Weighted clusters for the spin-1 Heisenberg model on a modulated honeycomb lattice, J = (0.3, 1, 0.8)

Spins 1 sit on an infinite honeycomb lattice with a periodic pattern of couplings. Its 2D cell has eight sites (A1 to A6, B1, B2), and B1(−1,1) is B1 shifted by (−1,1) cells. Each cell's twelve bonds form three symmetry classes:
class 1, J₁ = 0.3: A1–A3, A2–A4, A5–A6 (making dimers)
class 2, J₂ = 1: A1–A2, A3–A6, A4–A5 (making dimers)
class 3, J₃ = 0.8: A1–B2, A2–B1, A3–B1(−1,1), A4–B2(0,−1), A5–B1(−1,0), A6–B2(−1,0) (making three-arm stars)
H = Σ J Sᵢ·Sⱼ counts each bond once, with ħ = 1. Bound the ground-state energy per site, e.

Bounds are rounded outwards (lower ones down, upper ones up). Unless stated otherwise, gaps and percentages come from the printed numbers.

Let c₁, c₂, c₃ be the means of ⟨S·S⟩ over each class. Then e = 0.1125 c₁ + 0.375 c₂ + 0.6 c₃. Adding angular momenta shows c₂ + c₃ ≥ −3 on a two-arm star (A1, A2, B2), 3c₃ ≥ −4 on a three-arm star (B1, A2, A5(1,0), A3(1,−1)) and c₁ + c₂ + c₃ ≥ −4 on a three-arm star (A1, A2, A3, B2). Multiplying by 0.2625, 0.075 and 0.1125 and summing gives e ≥ −1.5375.

Any state bounds e from above. These repeat a unit along the given cell vectors, perhaps with commuting or disjoint gates on top, so that interval arithmetic can evaluate them on the infinite lattice.
optimized unit | repeated by | e ≤
eight unentangled spins | (1,0) (0,1) | −1.0875 + 10⁻⁶
eight spins with 12 commuting gates exp(−iθSᶻSᶻ), one a bond, in local axes | (1,0) (0,1) | −1.3133
one 8-site cluster | (1,0) (0,1) | −1.3024
one 8-site cluster joined by two 3-site gates | (1,0) (0,1) | −1.3524

For Anderson's cluster bound, spread one cell's total couplings, 0.9 for c₁, 3 for c₂ and 4.8 for c₃, over the matching terms in a cluster, to make an operator W. Averaged over its symmetry copies, ⟨W⟩ = 8e in the ground state, so e ≥ λ/8 for its lowest eigenvalue λ. The weights can be tuned, and other terms added with weights that cancel over equivalent places, since neither changes that average. These are five of 36 clusters tried with tuned weights, each the best trade-off of bound and simplicity in its size range, except IV, picked as a weaker contrast:
I, A1 with its three neighbours and one further site: A1, A3, B2, A2, A4(0,1)
II, A1 with its three neighbours and two further sites: A1, A3, B2, A2, A4(0,1), A6(1,0)
III, A1 with its three neighbours and four further sites: A1, A3, B2, A2, A4(0,1), B1(−1,1), A6(1,0), B1
IV, a class-2 bond with its four neighbours and two further sites: A1, A2, A3, A4, B1, B2, A4(0,1), A3(1,−1)
V, a hexagon with two of its six neighbours and two further sites: A1, A2, B1, A5(1,0), A6(1,0), B2, A3, A4, A5, A6

The table has certified lower bounds on e, with the number of free weights in brackets. The gap is from a row's best bound to the best trial state's energy, relative to that energy's magnitude, 1.3524.
cluster | sites | bonds by class | equal weights | tuned weights | added pair terms | added four-site terms | gap | seconds
I | 5 | 1+1+2 | −1.5775 | −1.5206 (1) | −1.5206 (2) | none free | 12% | <0.1
II | 6 | 1+1+3 | −1.5301 | −1.4882 (2) | −1.4756 (10) | −1.4755 (12) | 9.1% | 0.2
III | 8 | 1+1+5 | −1.5215 | −1.4522 (4) | −1.4297 (26) | −1.4291 (43) | 5.7% | 4
IV | 8 | 2+1+4 | −1.5456 | −1.4772 (1) | −1.4772 (2) | none free | 9.2% | 0.5
V | 10 | 4+3+4 | −1.6122 | −1.4678 (4) | −1.4588 (16) | not run | 7.9% | 28
On III, tuned weights close 41% of the gap from −1.5215, added pair terms 13% and added four-site terms 0.35%. The 8 sites of III beat the 10 of V by 0.0297.

Number the sites of III from 1 to 8. Each row's terms share its weight evenly.
for | terms | equal weight | mean in a ground state of that W | tuned weight
c₁ | 1–2 | 0.9 | −0.856 | 0.9
c₂ | 1–4 | 3 | −1.676 | 3
c₃ | 1–3 | 0.96 | −0.832 | 2.3
c₃ | 2–6 | 0.96 | −1.783 | 0.2
c₃ | 3–5 | 0.96 | −1.430 | 0.8
c₃ | 3–7 | 0.96 | −1.430 | 0.8
c₃ | 4–8 | 0.96 | −1.164 | 0.7
Equal weights let c₃ be −1.783 on 2–6 but −0.832 on the equivalent 1–3. Tuning gives these two terms the weights 0.20 and 2.3, and both means become −1.278 in a mixture of the tuned W's lowest states. For total Sᶻ = 0, 1, 2, 3, 4, W's lowest levels are −11.6195, −11.6195, −11.6195, −11.0937, −10.3226, and no other sector goes below the least of them. With these rounded weights, interval Cholesky factorization proves W ≥ −11.6195, so e ≥ −1.4525. The table's −1.4522 comes from a separate certificate, with the weights tuned to seven decimals.

That optimum still tells apart operators that the lattice makes equivalent. Added terms equalize the sets (a) and (b) in turn, each the best of up to four tried, using four of the 22 further free weights.
set | added terms | mean just before its turn | weight
(a) | S·S on 1–6 | 0.668 | −0.786
(a) | S·S on 2–3 | 0.905 | 0.676
(a) | S·S on 7–8 | 0.942 | 0.11
(b) | S·S on 1–5 | 0.846 | −0.151
(b) | S·S on 1–7 | 0.813 | −0.309
(b) | S·S on 5–7 | 0.995 | 0.46
The seven earlier weights are now 0.9, 3, 2.465, −0.056, 0.834, 0.791, 0.766. With this rounding, W ≥ −11.4459, so e ≥ −1.4308, a gain of 0.0217. With unrounded weights, the two steps bring 63% and 37% of the gain. The table's −1.4297 comes from a separate certificate, with all 26 free weights tuned to seven decimals.

The best lower bound is the table's entry for III with added four-site terms, whose certificate isn't printed. So −1.4291 ≤ e ≤ −1.3524, which is 0.2649 to 0.3416 below the unentangled state's −1.0875. Quantum Monte Carlo on 800 sites at temperature 1/20 gives an uncertified −1.3694 ± 0.0003, 78% of the way from the lower bound to the upper.
uncertified mean | optimum of cluster III | best trial state | difference × coefficient in e
c₁ | −1.0197 | −0.7169 | 0.0341
c₂ | −1.4749 | −1.4523 | 0.0085
c₃ | −1.2688 | −1.2119 | 0.0341
The last column adds up to 0.0767, which is cluster III's gap.

Retuning cluster III, without added terms, at other values of J₁ gives these bounds, beside its uncertified means:
J₁ | e ≥ | c₁ | c₂ | c₃
−0.3 | −1.4297 | 0.78 | −1.55 | −1.27
−0.1 | −1.3758 | 0.64 | −1.58 | −1.27
0.1 | −1.3830 | −0.83 | −1.57 | −1.27
0.5 | −1.5329 | −1.14 | −1.47 | −1.28
0.7 | −1.6223 | −1.24 | −1.42 | −1.27
1.1 | −1.8192 | −1.38 | −1.33 | −1.26
Used as a trial state at another J₁, the original ground state has energy e + (0.375 c₁)(J₁ − 0.3), which can't be below that row's bound. Since e ≤ −1.3524, J₁ = 1.1 gives c₁ ≥ (−1.8192 + 1.3524)/0.3 ≥ −1.556 and J₁ = −0.1 gives c₁ ≤ (−1.3758 + 1.3524)/(−0.15) ≤ 0.156.